Free energy of the lattice gas with at most two particles to a bond on the square lattice with two types of bond

The infinite square lattice has a site at each integer (x,y). Sites that differ by (1,0) share a bond of type 1, and those that differ by (0,1) share a bond of type 2. Each site holds n = 0 to 2 particles, and cᵢⱼ is 1 if nᵢ + nⱼ > 2 and otherwise 0. The Boltzmann weight has a factor (1 − cᵢⱼ) for each bond of type 1, 10^cᵢⱼ for each bond of type 2 and (1/5)^nᵢ for each site. Bound κ = lim Z^(1/N), where Z sums these weights on a rectangle of N sites with free boundaries. The free energy per site is −kT ln κ.

Bounds are rounded outwards (lower ones down, upper ones up). Gaps and percentages come from the printed numbers.

Let λₙ and μₙ be the growth factors of Z per row on an open strip and on a cylinder, with rows of n sites along y. Building Z column by column instead uses a matrix S that is symmetric, because the weights are mirror symmetric. Rayleigh's principle for S, with half of a strip as trial vector, gives κ^(n−m) ≥ λₙ/λₘ for odd m < n, and tr Sⁿ gives κⁿ ≤ μₙ for even n (Calkin–Wilf).

Each growth factor is the top eigenvalue of a transfer matrix T. Rows equivalent under spatial symmetry form one class. Entry (i, j) sums the weights of all rows of class j that can follow one of class i. Rows that are forbidden, or that nothing can follow, are left out.

Strip of 1, on 0, 1, 2: 25T = [25 5 1; 25 5 0; 25 0 0] has the characteristic factor x³ − 30x² − 25x + 125, so λ₁ ≈ 1.2273.
Strip of 2, on 00, 01, 02, 11, 12, 22: 125T = [125 50 10 5 20 2; 125 50 5 5 10 0; 125 25 5 0 0 0; 125 50 0 5 0 0; 125 25 0 0 0 0; 125 0 0 0 0 0] maps (51, 48, 39, 45, 38, 32) to (10214, 9575, 7770, 9000, 7575, 6375), so 6375/32 ≤ 125λ₂ ≤ 10214/51. Numerically, λ₂ ≈ 1.6000.
Cylinder of 2, joined both ways round, on 00, 01, 02, 11, 12, 22: 25T = [25 10 2 1 40 4; 25 10 1 1 20 0; 25 5 1 0 0 0; 25 10 0 1 0 0; 25 5 0 0 0 0; 25 0 0 0 0 0] maps (27, 21, 14, 16, 14, 12) to (1537, 1195, 794, 901, 780, 675), so 780/14 ≤ 25μ₂ ≤ 1537/27. Numerically, μ₂ ≈ 2.2643.
Cylinder of 3, on 000, 001, 002, 011, 012, 022, 111, 112, 122, 222: 125T = [125 75 15 15 60 6 1 60 120 8; 125 75 10 15 40 2 1 40 40 0; 125 50 10 5 20 2 0 0 0 0; 125 75 5 15 20 0 1 20 0 0; 125 50 5 5 10 0 0 0 0 0; 125 25 5 0 0 0 0 0 0 0; 125 75 0 15 0 0 1 0 0 0; 125 50 0 5 0 0 0 0 0 0; 125 25 0 0 0 0 0 0 0 0; 125 0 0 0 0 0 0 0 0 0] maps (31, 25, 18, 21, 17, 14, 19, 16, 14, 12) to (10194, 8172, 5778, 6834, 5490, 4590, 6084, 5230, 4500, 3875), so 6084/19 ≤ 125μ₃ ≤ 10194/31. Numerically, μ₃ ≈ 2.6150.

Each eigenvalue lies between a Rayleigh quotient and the largest ratio (Tv)ᵢ/vᵢ of a positive vector (Collatz–Wielandt), and what follows uses those enclosures unrounded, or the exact values. The table takes the best m, and gives the least gap so far in ln κ over the estimated entropy, Δ ≈ 0.64 per site.
n | m | κ ≥ | κ ≤ | gap/Δ | time
2 | 1 | 1.3036 | 1.5048 | 22% | <0.01 s
3 | 1 | 1.3273 | – | 20% | <0.01 s
4 | 3 | 1.3579 | 1.3774 | 2.2% | <0.01 s
5 | 3 | 1.3604 | – | 1.9% | <0.01 s
6 | 5 | 1.3632 | 1.3657 | 0.29% | 0.01 s
7 | 5 | 1.3634 | – | 0.26% | <0.01 s
8 | 7 | 1.36372 | 1.36411 | 0.045% | 0.09 s
9 | 7 | 1.36375 | – | 0.041% | 0.08 s
10 | 9 | 1.363780 | 1.363854 | 0.0085% | 0.9 s
11 | 9 | 1.363784 | – | 0.0080% | 0.9 s
12 | 11 | 1.363786 | 1.363803 | 0.0019% | 11 s

In ln κ, the row n = 4 lies 0.68% of Δ below the best lower bound and 1.6% above the best upper one, whereas the naive λ₄^(1/4) = 1.309 lies 6.4% below the lower. Strips and cylinders with rows along x give 1.36311 ≤ κ ≤ 1.36382 up to n = 8.

Altogether 0.310264 ≤ ln κ ≤ 0.310278. Averaging each interaction independently, like Pauling, gives κ ≈ 31/25 × 1060/961 × 950/961 = 1.3521, whose logarithm lies 1.3% of Δ below the lower bound.